Ground-state bootstrap of three planar rotors with cosine coupling

The angles φⱼ have period 2π, and nⱼ = −i ∂/∂φⱼ has no cut-off. H = n₁² + n₂² + n₃² + V, with
  V = −6 cos φ₁ − 6 cos φ₂ − 6 cos φ₃ + cos(φ₁ + φ₂) − 4 cos(φ₁ + φ₃).
Bound the ground energy E₀ on both sides.

Bounds, including derived ones, are rounded outwards (lower ones down, upper ones up). Gaps and growth factors come from the printed numbers.

The ground state is invariant under (φ₁, φ₂, φ₃) → (−φ₁, −φ₂, −φ₃). For an angle θ, write i[H, θ] = 2κm with [θ, m] = i, and V′ = i[m, V]. The stationarity of m sin tθ is the recursion 2κt⟨m cos tθ m⟩ = ⟨V′ sin tθ⟩ − ½κt³⟨cos tθ⟩. For instance, at t = 1:
  θ = φ₁ + φ₂: κ = 2, m = 0.5n₁ + 0.5n₂, V′ = 3 sin φ₁ + 3 sin φ₂ − sin(φ₁ + φ₂) + 2 sin(φ₁ + φ₃)
    ⟨m cos θ m⟩ = −0.125 + 0.375⟨cos φ₁⟩ + 0.375⟨cos φ₂⟩ − 0.25⟨cos(φ₁ + φ₂)⟩ + 0.25⟨cos(φ₂ − φ₃)⟩ − 0.375⟨cos(2φ₁ + φ₂)⟩ − 0.375⟨cos(φ₁ + 2φ₂)⟩ + 0.125⟨cos(2φ₁ + 2φ₂)⟩ − 0.25⟨cos(2φ₁ + φ₂ + φ₃)⟩
  θ = φ₁ + φ₃: κ = 2, m = 0.5n₁ + 0.5n₃, V′ = 3 sin φ₁ + 3 sin φ₃ − 0.5 sin(φ₁ + φ₂) + 4 sin(φ₁ + φ₃)
    ⟨m cos θ m⟩ = (8 + 6⟨cos φ₁⟩ + 6⟨cos φ₃⟩ − 4⟨cos(φ₁ + φ₃)⟩ − ⟨cos(φ₂ − φ₃)⟩ − 6⟨cos(2φ₁ + φ₃)⟩ − 6⟨cos(φ₁ + 2φ₃)⟩ + ⟨cos(2φ₁ + φ₂ + φ₃)⟩ − 8⟨cos(2φ₁ + 2φ₃)⟩)/16

For a real periodic F, H is the local energy ε = (H exp F)/exp F plus a positive form in the operators ∂ⱼ − ∂ⱼF. Take
  F = 1.6 cos φ₁ + 1.6 cos φ₂ + 1.6 cos φ₃ − 0.1 cos(φ₁ + φ₂) + 0.5 cos(φ₁ + φ₃)
  ∂₁F = −1.6 sin φ₁ + 0.1 sin(φ₁ + φ₂) − 0.5 sin(φ₁ + φ₃)
  ∂₂F = −1.6 sin φ₂ + 0.1 sin(φ₁ + φ₂)
  ∂₃F = −1.6 sin φ₃ − 0.5 sin(φ₁ + φ₃)
  ε = −4.1 − 5.04 cos φ₁ − 4.24 cos φ₂ − 5.2 cos φ₃ + 1.28 cos 2φ₁ + 0.8 cos(φ₁ + φ₂) − 3 cos(φ₁ + φ₃) + 1.28 cos 2φ₂ + 0.05 cos(φ₂ − φ₃) + 1.28 cos 2φ₃ − 0.16 cos(2φ₁ + φ₂) + 0.8 cos(2φ₁ + φ₃) − 0.16 cos(φ₁ + 2φ₂) + 0.8 cos(φ₁ + 2φ₃) + 0.01 cos(2φ₁ + 2φ₂) − 0.05 cos(2φ₁ + φ₂ + φ₃) + 0.25 cos(2φ₁ + 2φ₃)
A sum of squares proves ε ≥ −15.94, so E₀ ≥ −15.94.

At level L, an operator O combines products of up to L of V's exponentials, and of up to L − 1 with one nⱼ. Every state has ⟨O†O⟩ ≥ 0, and the ground state is stationary and has ⟨O†[H, O]⟩ ≥ 0 too. The least and greatest ⟨H⟩ that they allow bound E₀, by exactly checked semidefinite duals. The gap is from the lower bound to the best trial energy, relative to the zero-point energy, E₀ − min V ≈ 5.62.

L | operators | lower, from ⟨O†O⟩ alone | lower | upper | gap | seconds
1 | 14 | −15.75 | −15.70 | none | 0.057 | 0.1
2 | 78 | −15.394 | −15.3833 | −14.60 | 4.1×10⁻⁴ | 16

Trial states give E₀ ≤ −15.290 (a product state) and E₀ ≤ −15.3810 (all |nⱼ| ≤ 9). With constraints left out at level 2:

restriction | lower | distance from the best trial energy grows by
⟨O†[H, O]⟩ ≥ 0 only at level 1, stationarity kept | −15.393 | ×5.2
no new operator uses φ₁ + φ₃ | −15.3839 | ×1.3
no new operator uses φ₂ | −15.392 | ×4.8

The constraints bound other means too. The last two columns are uncertified.

mean of | certified at level 2, with ⟨H⟩ ≤ the trial energy | an optimum of ⟨O†O⟩ ≥ 0 at level 1 | product state
cos(φ₁ + φ₂) | [0.7189, 0.7204] | 0.72 | 0.74
cos(φ₁ + φ₃) | [0.81003, 0.81065] | 0.81 | 0.78
cos φ₁ | [0.87179, 0.87242] | 0.87 | 0.88
cos φ₂ | [0.8418, 0.8433] | 0.84 | 0.84

The mean of cos(φ₁ + φ₂) is provably positive, so that term is frustrated. O = −0.5 sin φ₁ − sin φ₂ + 0.4 sin φ₃ has zero mean, ⟨O[H, O]⟩ ≤ 1.08 and ⟨O²⟩ ≥ 0.367, so E₁ − E₀ ≤ 2.943 (diagonalization gives 2.811). The harmonic approximation min V + ½Σω, with min V ≈ −21 and ω ≈ 2.97, 3.46, 5.21, gives −15.18, which is provably too high.